Ground-state bootstrap of two coupled Kerr oscillators

Bosonic modes a and b have, with no cut-off on the number of quanta,
  H = a†²a² − 4a†a + b†²b² − 4b†b − 0.25(a†b† + ab).
Bound its lowest eigenvalue E₀ on both sides.

Bounds, including derived ones, are rounded outwards (lower ones down, upper ones up). Widths, growth factors and percentages come from the printed numbers, and keep two significant digits.

H conserves a†a − b†b. Means are taken in a ground state, averaged over all phase rotations that fix H, (a, b) → (b, a) and complex conjugation, so they are real. The equations of motion are
  [a, H] = 2a†a² − 4a − 0.25b†
  [b, H] = 2b†b² − 0.25a† − 4b
Stationarity, ⟨[O, H]⟩ = 0, gives
  O = ab: 2⟨a†a²b⟩ + 2⟨b†ab²⟩ − 0.25⟨a†a⟩ − 8⟨ab⟩ − 0.25⟨b†b⟩ − 0.25 = 0
No operator lowers the ground energy, so ⟨O†[H, O]⟩ ≥ 0:
  O = a: −2⟨a†²a²⟩ + 4⟨a†a⟩ + 0.25⟨ab⟩ ≥ 0
  O = a†: 2⟨a†²a²⟩ − 0.25⟨ab⟩ − 4 ≥ 0
  O = a†a: 0.25⟨ab⟩ ≥ 0
  O = a†b: 2⟨a†²b†a²b⟩ − 2⟨a†b†²ab²⟩ + 0.25⟨a†a²b⟩ + 4⟨a†b†ab⟩ − 0.25⟨b†ab²⟩ − 2⟨b†²b²⟩ + 0.5⟨ab⟩ ≥ 0

A product of two consecutive integers is nonnegative, so it may be subtracted:
  H − 0.0036(a†a − 1)(a†a − 2) − 0.379(a†a − 2)(a†a − 3) − 0.00605(a†a − 3)(a†a − 4) − 0.0036(b†b − 1)(b†b − 2) − 0.379(b†b − 2)(b†b − 3) − 0.00605(b†b − 3)(b†b − 4) − 0.00337(a†a + b†b − 4)(a†a + b†b − 5) − 0.00551(a†a + b†b − 5)(a†a + b†b − 6) − 0.00202(a†a + b†b − 6)(a†a + b†b − 7) = 0.60045a†²a² − 0.0218a†b†ab + 0.60045b†²b² − 2.3342a†a − 0.25(a†b† + ab) − 2.3342b†b − 5.02514
This equals −13.2 + v†Gv, where the positive pivots of G's Gaussian elimination show that it is a sum of squares:
  v = (ab, b†b, a†a, a†b†, 1), G = [0.0389, 0.0606, 0.0606, 0, −0.404; 0.0606, 0.60045, −0.04055, −0.0606, −1.477525; 0.0606, −0.04055, 0.60045, −0.0606, −1.477525; 0, −0.0606, −0.0606, 0.0204, 0.2752; −0.404, −1.477525, −1.477525, 0.2752, 8.15446], pivots ≈ 0.039, 0.51, 0.47, 6.1×10⁻⁴, 0.076
So E₀ ≥ −13.2. With squares only, the optimum has ⟨(a†a − 2)(a†a − 3)⟩ = −0.096, which no whole number of quanta allows. Imposing the sign of such products, near the mean numbers that diagonalization gives for the Kerr modes and their total, closes 18% of its distance from the best upper bound found below.

By themselves, squares O†O with O above degree 2 add nothing, since their leading terms can't cancel. They count in the rows that impose both ⟨O†O⟩ ≥ 0 and ⟨O†[H, O]⟩ ≥ 0, which do not use the products. The table has the least and greatest ⟨H⟩ that the constraints allow, for all O up to a degree, from exactly checked semidefinite duals. The width between them is relative to 3.85, the best upper bound's gain over the best coherent state, whose energy is about −9.031.

constraints | free moments | lower | upper | width | seconds
squares only | 6 | −13.114 | none | — | 0.03
squares and such products | 6 | −13.072 | none | — | 0.07
both, degree 2 | 8 | −13.07 | −4.42 | 2.2 | 0.06
both, degree 3 | 13 | −13.03 | −12.32 | 0.18 | 0.1
both, degree 4 | 19 | −12.907 | −12.55 | 0.093 | 0.3
both, degree 5 | 26 | −12.88478631 | −12.850 | 0.0090 | 0.9

A trial state with 30 oscillator states a mode gives E₀ ≤ −12.88478630. With constraints left out at degree 5, and a looser tolerance that alone can cost up to 4×10⁻⁸, each bound's distance from the opposite end of the best interval, [−12.88478631, −12.88478630], grows by the factor in brackets:

restriction | lower | upper
O above degree 2 only annihilates | −13.02 (×1.4×10⁷) | −4.42 (×240)
O above degree 2 has at most one creation operator | −13.01 (×1.3×10⁷) | −6.06 (×200)
no O above degree 2 mixes modes | −12.975 (×9.0×10⁶) | −12.30 (×17)
⟨O†[H, O]⟩ ≥ 0 only to degree 4, stationarity kept | −12.88478646 (×16) | −12.61 (×7.9)
⟨O†O⟩ only to degree 4 | −12.88478632 (×2.0) | −12.786 (×2.8)

With ⟨H⟩ at most the trial state's energy, the constraints bound other means, beside uncertified values.

mean of | certified at degree 5 | an optimum with squares only
a†a | [2.58034, 2.58035] | 2.58
a†²a² | [4.37921, 4.37922] | 4.22
a†b† + ab | [4.00186, 4.00188] | 3.68
a†b†ab | [6.95955, 6.95956] | 6.79

The best coherent state, rounded to a = 1.5 and b = 1.5, gives E₀ ≤ −9.000. On the Fock states |1, 1⟩, |2, 2⟩, |3, 3⟩, |4, 4⟩, |5, 5⟩,
  H = [−8, −0.5, 0, 0, 0; −0.5, −12, −0.75, 0, 0; 0, −0.75, −12, −1, 0; 0, 0, −1, −8, −1.25; 0, 0, 0, −1.25, 0],
and the vector (0.09, 0.9, 1, 0.21, 0.02) gives E₀ ≤ −12.88473. The ratio ⟨a†²a²⟩/⟨a†a⟩² is in [0.6577, 0.6578], so the number distribution is narrower than Poisson's. The covariance of a†a and b†b is positive, in [0.30134, 0.30141].